Certifying the spin gap of an acyclic C₁₂H₁₄ non-Kekulé diradical in the Hubbard model

The molecule is C₁₂H₁₄, with the SMILES [CH2]C(=C)C=C([CH2])C=C(C=C)C=C. Its 12 carbons, numbered in that order, have one π orbital each, and the 11 bonds are 1–2–3, 4–5–6, 7–8–9–10, 11–12, 2–4, 5–7 and 8–11. The Hamiltonian is H = −t Σ hᵢⱼ + U Σ nᵢ↑nᵢ↓, where hᵢⱼ = Σσ (c†ᵢσ cⱼσ + h.c.) hops along a bond. Here t = 1 and U = 4, so energies are in units of t.

For 12 π electrons in this finite lattice model, E(S) is the lowest energy with total spin S. Which spin lies lowest, and by how much?

Bounds are rounded outwards (lower ones down, upper ones up). Gaps and ratios come from the rounded numbers.

The Hückel levels are ±2.143, ±1.840, ±1.359, ±1, ±0.417 and 0 (twice), so 12 free electrons leave an open shell, with two in the two orbitals at 0. That level is spanned by |1⟩ − |3⟩ and |1⟩ − |4⟩ + |6⟩. Atoms 1, 3, 4, 6, 7, 9 and 11 form one sublattice, against five in the other, so Lieb's theorem gives S = 1, but not the size of the gap. The table has the first four of the seven possible spins.

S | multiplets | free electrons | E(S) ≤ (Lanczos vector)
0 | 226,512 | −13.52 | −6.015
1 | 382,239 | −13.52 | −6.198
2 | 196,625 | −12.68 | −5.847
3 | 44,044 | −10.68 | −4.997

The trial states suggest Δ = E(0) − E(1) ≈ 0.183, but a positive lower bound on Δ needs a lower bound on E(0) above −6.198. We minimize ⟨H⟩ over moments for which ⟨A†B⟩ is a positive semidefinite matrix, and verify the dual solution in interval arithmetic. The sector enters as ⟨A†Z⟩ = 0 for Z = Σnᵢ − 12 and the total Sᶻ − S and S⁺, which annihilate a multiplet's top state. Moments are averaged over particle–hole conjugation and the four permutations of the atoms that preserve H. Rung 0 draws A and B from 1, cᵢσ, nᵢ, nᵢ↑nᵢ↓, cᵢ↑cᵢ↓ and the spins Sᵢ, and each later rung adds a family, all together with adjoints, spin-rotated images and i ↔ j.

rung | added | moments | seconds | E(0) ≥ | E(1) ≥ | Δ ≥ | Δ ≤
0 | – | 190 and 335 | 0.4 | −13.520 | −13.520 | −7.322 | 7.505
1 | nᵢ↓cᵢ↑ on the 12 atoms | 246 and 452 | 0.4 | −7.289 | −7.075 | −1.091 | 1.060
2 | Sᶻᵢcⱼ↑ + S⁻ᵢcⱼ↓ on the 11 bonds | 421 and 831 | 1.5 | −6.603 | −6.528 | −0.405 | 0.513
3 | Sᶻᵢcₖ↑ + S⁻ᵢcₖ↓ on the 13 pairs i, k two bonds apart | 748 and 1538 | 5.2 | −6.348 | −6.365 | −0.150 | 0.350
4 | c†ⱼ↓cᵢ↑cᵢ↓ on the 11 bonds | 1108 and 2299 | 14 | −6.339 | −6.357 | −0.141 | 0.342
5 | nᵢcⱼ↑ on the 11 bonds | 1534 and 3212 | 29 | −6.292 | −6.313 | −0.094 | 0.298
6 | c†ᵢσ cⱼσ′ and cᵢσ cⱼσ′ on the 11 bonds | 1709 and 3603 | 42 | −6.285 | −6.311 | −0.087 | 0.296

No rung proves Δ > 0: the last leaves 0.270 between the bounds on E(0), which is 1.5 times the expected gap. The differences of each rung's two lower bounds, −0.214, −0.075, 0.017, 0.018, 0.021 and 0.026 from rung 1 on, are only estimates, and rungs 1 and 2 have the sign opposite to the trial states'.

Fixing Sᶻ = 0 alone could never prove this order, since the triplet has such a component too. At rung 3 the bound with no condition on the spin is −6.391, against −6.348 for S = 0.

Some uncertified moments at rung 6, beside the symmetry-averaged trial states', are:

moment | S = 0, optimum | S = 0, trial | S = 1, optimum | S = 1, trial
⟨Sᶻ₁⟩ | 0.000 | 0.000 | 0.344 | 0.367
⟨Sᶻ₂⟩ | 0.000 | 0.000 | −0.134 | −0.156
⟨Sᶻ₄⟩ | 0.000 | 0.000 | 0.244 | 0.288
⟨Sᶻ₅⟩ | 0.000 | 0.000 | −0.089 | −0.113
⟨Sᶻ₆⟩ | 0.000 | 0.000 | 0.253 | 0.261
⟨Sᶻ₇⟩ | 0.000 | 0.000 | 0.070 | 0.078
⟨Sᶻ₈⟩ | 0.000 | 0.000 | −0.033 | −0.060
⟨Sᶻ₉⟩ | 0.000 | 0.000 | 0.017 | 0.029
⟨h₁₂⟩ | 0.916 | 1.020 | 0.929 | 0.941
⟨h₂₄⟩ | 0.858 | 0.454 | 0.841 | 0.802
⟨h₄₅⟩ | 0.913 | 1.105 | 0.884 | 0.856
⟨h₅₆⟩ | 0.943 | 0.746 | 0.999 | 1.061
⟨h₅₇⟩ | 0.805 | 0.753 | 0.785 | 0.708
⟨h₇₈⟩ | 1.104 | 1.099 | 1.105 | 1.135
⟨h₈₉⟩ | 0.734 | 0.695 | 0.733 | 0.683
⟨h₉,₁₀⟩ | 1.271 | 1.299 | 1.275 | 1.309
electrons per orbital at −1.000 | 1.707 | 1.706 | 1.708 | 1.708
electrons per orbital at −0.417 | 1.508 | 1.496 | 1.501 | 1.532
electrons per orbital at 0.000 | 1.000 | 1.000 | 1.000 | 1.000
electrons per orbital at 0.417 | 0.492 | 0.504 | 0.499 | 0.469

For other values of U the first rungs give these lower bounds on Δ.

U | E(1) ≤ | E(0) ≤ | difference | rung 1 | rung 2 | rung 3 | rung 4
1 | −11.022 | −10.886 | 0.136 | −0.306 | −0.103 | −0.026 | −0.022
2 | −8.999 | −8.814 | 0.185 | −0.651 | −0.232 | −0.082 | −0.075
8 | −3.560 | −3.439 | 0.121 | −1.133 | −0.392 | −0.112 | −0.106
16 | −1.856 | −1.791 | 0.065 | −0.765 | −0.237 | −0.043 | −0.041